4 particles with the Gaussian core exp(−2r²) in a periodic 2D cell

4 identical classical particles lie in a periodic cell of area 4, which is a 60° rhombus. They and their images interact by v(r) = exp(−2r²). Enclose e₀, the least value of the energy per particle e.

Bounds, including the one on the difference from the infinite crystal, are rounded outwards (lower ones down, upper ones up). Gaps come from the printed bounds.

The edges are 2.149, 2.149, and the wave exp(2πik·x) with indices (n₁ n₂) has k² = q/3.464, where q = n₁² + n₂² − n₁n₂. Take Ewald's split v = s + w with w = v and s = 0, as this Gaussian is wide, and let a hat denote the Fourier transform. Then e = b + ½ Σ s(r) + ½ Σ m ŵ(k). The first sum is over a particle's partners and images, averaged over particles, and the second over k ≠ 0, with m = |Σ exp(2πik·x)|²/16. The constant is b = [ŵ(0) − w(0)]/2 = 0.285398163. Both sums are nonnegative, so e₀ ≥ 0.2853.

A Bravais lattice fits if its reciprocal basis has integer indices with determinant ±4. The best found are:
basis | q | first three r (partners) | ½ Σ m ŵ | e, at most
(2 0) (0 2) | 4, 4 | 1.075 (6), 1.861 (6), 2.149 (6) | 0.01579578 | 0.30119395
(1 2) (2 0) | 3, 4 | 0.931 (2), 1.075 (2), 1.422 (4) | 0.0273 | 0.3127
(1 0) (2 4) | 1, 12 | 0.537 (2), 1.075 (2), 1.612 (2) | 0.383 | 0.669
None of 303 numerical descents beats the first.

Following Delsarte and Yudin, move a function g(x) = Σ g_k cos(2πk·x)/4 from the first sum to the second. Both stay nonnegative if g lies below s summed over images and g_k ≥ −ŵ(k), and the bound rises by [g₀ − g(0)]/2. Linear programs find g, and Taylor bounds on boxes prove the inequality. Gaps are relative to the 0.0158 between b and the upper bound. Unused waves have g_k = 0, so their ½ Σ m ŵ is dropped, which is listed for the best trial on the same scale. The relaxed (dual) optimum can give an unused wave an impossible m ≤ −0.002, and the first with k² < 5.5 is named.
q up to | waves | lower bound | gap | dropped | violated | seconds
1 | 6 | no gain | – | 100% | – | 0.03
3 | 12 | no gain | – | 100% | – | 0.03
7 | 30 | 0.30119375 | 0.0013% | under 0.1% | – | 0.03 (second of two passes)
So 0.30119375 ≤ e₀ ≤ 0.30119395. The smallest gaps also reflect the solver's tolerance, which tightens from row to row.

The waves of the best certificate, with m averaged over those related by symmetry (uncertified; 0 means zero within the solvers' tolerance):
indices | number | q | k | ŵ | ŵ + g_k | m, relaxed | m, trial
(1 1) | 6 | 1 | 0.537 | 0.378 | 0.261 | 0 | 0
(2 1) | 6 | 3 | 0.931 | 0.0219 | 8.5×10⁻⁵ | 0 | 0
(2 2) | 6 | 4 | 1.075 | 0.00527 | 0 | 1 | 1
(3 2) | 12 | 7 | 1.422 | 7.33×10⁻⁵ | 7.7×10⁻⁵ | 0 | 0

The infinite triangular crystal has e = 0.301193943. The trial matches that, and nothing in this cell is more than 2.0×10⁻⁷ lower.